4-state Potts model on the close-packed bilayer, with J₁, J₁′, J₂ and J₃

The infinite close-packed bilayer consists of the integer points (x, y, z) with z = 0 or 1 and x − y ≡ z mod 3, with metric R² = x² + xy + y² + 2z². Each site has one of 4 colours s, and H = Σ J δ(sᵢ, sⱼ), counting each pair once, with couplings labelled by symmetry class.

class | R² | example | pairs per site
1 | 3 | (0,0,0) to (1,1,0), Δz = 0 | 3
1′ | 3 | (0,0,0) to (1,0,1), Δz = ±1 | 3/2
2 | 6 | (0,0,0) to (0,2,1) | 3/2
3 | 9 | (0,0,0) to (3,0,0), Δz = 0 | 3

Bound the ground-state energy per site, E₀, for (J₁, J₁′, J₂, J₃) = (10, −3, 3, −1), (3, −3, 1, −1), (3, −2, 1, 1) and (−6, 3, 1, 4).

With spatial averages P = ⟨δ(sᵢ, sⱼ)⟩, the energy per site is E = 3J₁P₁ + (3/2)J₁′P₁′ + (3/2)J₂P₂ + 3J₃P₃. An inequality that holds in every state of a small cluster can be averaged over all the cluster's symmetry images. That makes it a linear constraint on these moments in any configuration, periodic or not. Below, a, b, c, … are the values on a cluster's sites, in order, and brackets give the classes of their pairs. Each step adds a constraint that the last optimum violates, and minimizes E again. The steps were picked from a wider search, with the final certificate known.

For (10, −3, 3, −1), E = 30P₁ − (9/2)P₁′ + (9/2)P₂ − 3P₃. Term by term, E ≥ −15/2 at the moments (P₁, P₁′, P₂, P₃) = (0, 1, 0, 1).
On the right triangle a (0,0,0), b (3,0,0), c (1,0,1) [ac in class 1′; bc in 2; ab in 3], weights −1, 1, 1 give ⟨Σ N²⟩ = 3 − 2P₁′ + 2P₂ − 2P₃ ≥ 1, or L₁ = 1 − P₁′ + P₂ − P₃ ≥ 0. Here N is the total weight of the sites of one colour, and 4 integers with a given sum have the least Σ N² when as equal as possible. It was −1 at the last optimum; now linear programming gives E ≥ −9/2 at (0, 1, 0, 0).
On the equilateral triangle a (0,0,0), b (1,1,0), c (1,0,1) [ab in 1; ac, bc in 1′], weights 1, 1, −1 give ⟨Σ N²⟩ = 3 + 2P₁ − 4P₁′ ≥ 1, or L₂ = 1 + P₁ − 2P₁′ ≥ 0. It was −1; now E ≥ −15/4 at (0, 1/2, 0, 1/2).
On the regular tetrahedron a (2,−1,0), b (0,0,0), c (1,1,0), d (1,0,1) [ab, ac, bc in 1; ad, bd, cd in 1′], weights 1, 1, 1, −1 give ⟨Σ N²⟩ = 4 + 6P₁ − 6P₁′ ≥ 1+1, or L₃ = 1 + 3P₁ − 3P₁′ ≥ 0. It was −1/2; now E ≥ −7/2 at (0, 1/3, 0, 2/3).
The certificate is E + 7/2 = 3L₁ + (1/2)L₃ + (57/2)P₁ + (3/2)P₂, in which no term is negative. From above, a search of periodic cells suggests colour 1 where x + y + 4z ≡ 0, 3 mod 8; colour 2 for 1, 6; colour 3 for 2, 5; otherwise colour 4 (16-site cell). Per cell 0 of 48, 8 of 24, 0 of 24 and 32 of 48 pairs are alike, which matches the optimum, so E₀ = −7/2.
Relative to the ordering energy (a uniformly random configuration’s energy minus this one’s), 27/4 + 7/2 = 41/4, the gap went 39%, 9.8%, 2.4%, 0, and dropping one constraint reopens it to 9.8% (L₁) or 2.4% (L₃). For general couplings the multipliers are −3J₃ on L₁, (2J₃ − J₁′)/2 on L₃, (6J₁ + 3J₁′ − 6J₃)/2 on P₁ and (3J₂ + 6J₃)/2 on P₂. Varying J₃ alone, the proof holds for −3/2 ≤ J₃ ≤ 0. Below −3/2 the structure is beaten by colour 1 where x + y ≡ 0 mod 3; colour 2 for 1; otherwise colour 3 (6-site cell), with moments (0, 1/3, 1/3, 1). Above 0 it is beaten by colour 1 at (0,0,0), (2,1,1); colour 2 at (3,0,0), (1,3,1); colour 3 at (1,1,0), (0,2,1); otherwise colour 4, with periods (2,2,0), (−2,4,0) (8-site cell), with moments (0, 1/3, 0, 0).

For (3, −3, 1, −1), E = 9P₁ − (9/2)P₁′ + (3/2)P₂ − 3P₃. With L₁ to L₃, E ≥ −4 at (0, 1/3, 1/3, 1).
The certificate is E + 4 = (3/2)L₁ + L₃ + 6P₁ + (3/2)(1 − P₃). Take colour 1 where x + y ≡ 0 mod 3; colour 2 for 1; otherwise colour 3 (6-site cell). Per cell 0 of 18, 3 of 9, 3 of 9 and 18 of 18 pairs are alike, which matches the optimum, so E₀ = −4.
Relative to the ordering energy, 3/4 + 4 = 19/4, dropping one constraint reopens the gap to 11% (L₁) or 11% (L₃). For general couplings the multipliers are 3J₂/2 on L₁, (−J₁′ − J₂)/2 on L₃, (6J₁ + 3J₁′ + 3J₂)/2 on P₁ and (−3J₂ − 6J₃)/2 on (1 − P₃). Varying J₃ alone, the proof holds for J₃ ≤ −1/2. Above −1/2 the structure is beaten by colour 1 where x + y + 4z ≡ 0, 3 mod 8; colour 2 for 1, 6; colour 3 for 2, 5; otherwise colour 4 (16-site cell), with moments (0, 1/3, 0, 2/3).

For (3, −2, 1, 1), E = 9P₁ − 3P₁′ + (3/2)P₂ + 3P₃. With L₁ to L₃, E ≥ −1 at (0, 1/3, 0, 0).
The certificate is E + 1 = L₃ + 6P₁ + (3/2)P₂ + 3P₃. Take colour 1 at (0,0,0), (2,1,1); colour 2 at (3,0,0), (1,3,1); colour 3 at (1,1,0), (0,2,1); otherwise colour 4, with periods (2,2,0), (−2,4,0) (8-site cell). Per cell 0 of 24, 4 of 12, 0 of 12 and 0 of 24 pairs are alike, which matches the optimum, so E₀ = −1.
Relative to the ordering energy, 21/8 + 1 = 29/8, dropping one constraint reopens the gap to 14% (L₃). As P₁′ = 1/3 − (1/3)L₃ + P₁, any configuration within ε of E₀ has 1/3 − (1/3)ε ≤ P₁′ ≤ 1/3 + (1/6)ε.

For (−6, 3, 1, 4), E = −18P₁ + (9/2)P₁′ + (3/2)P₂ + 12P₃. With L₁ to L₃, E ≥ −18 at (1, 0, 0, 0).
On (0,0,0), (3,0,0), (1,1,0) [ac, bc in 1; ab in 3], weights 1, 1, −1 give ⟨Σ N²⟩ = 3 − 4P₁ + 2P₃ ≥ 1, or L₄ = 1 − 2P₁ + P₃ ≥ 0. It was −1; now E ≥ −9 at (1/2, 0, 0, 0).
On the centred triangle a (0,0,0), b (3,0,0), c (1,1,0), d (0,3,0) [ac, bc, cd in 1; ab, ad, bd in 3], weights 1, 1, −1, 1 give ⟨Σ N²⟩ = 4 − 6P₁ + 6P₃ ≥ 1+1, or L₅ = 1 − 3P₁ + 3P₃ ≥ 0. It was −1/2; now E ≥ −8 at (2/3, 0, 0, 1/3).
The certificate is E + 8 = 6L₄ + 2L₅ + (9/2)P₁′ + (3/2)P₂. Take colour 1 where x − y ≡ 1, 4 mod 12; colour 2 for 7, 10; colour 3 for 3, 6; otherwise colour 4 (8-site cell). Per cell 16 of 24, 0 of 12, 0 of 12 and 8 of 24 pairs are alike, which matches the optimum, so E₀ = −8.
Relative to the ordering energy, 8, the gap went 125%, 13%, 0, and dropping one constraint reopens it to 25% (L₄) or 13% (L₅). The simpler choice of colour 1 where z ≡ 1 mod 2; otherwise colour 2 (2-site cell) has moments (1, 0, 0, 1), so the certificate's nonzero term is L₅ = 1, and it lies 2·1 = 2 above the lower bound.

The searches whose results were kept took under 0.01 s, with candidate clusters and inequalities already listed.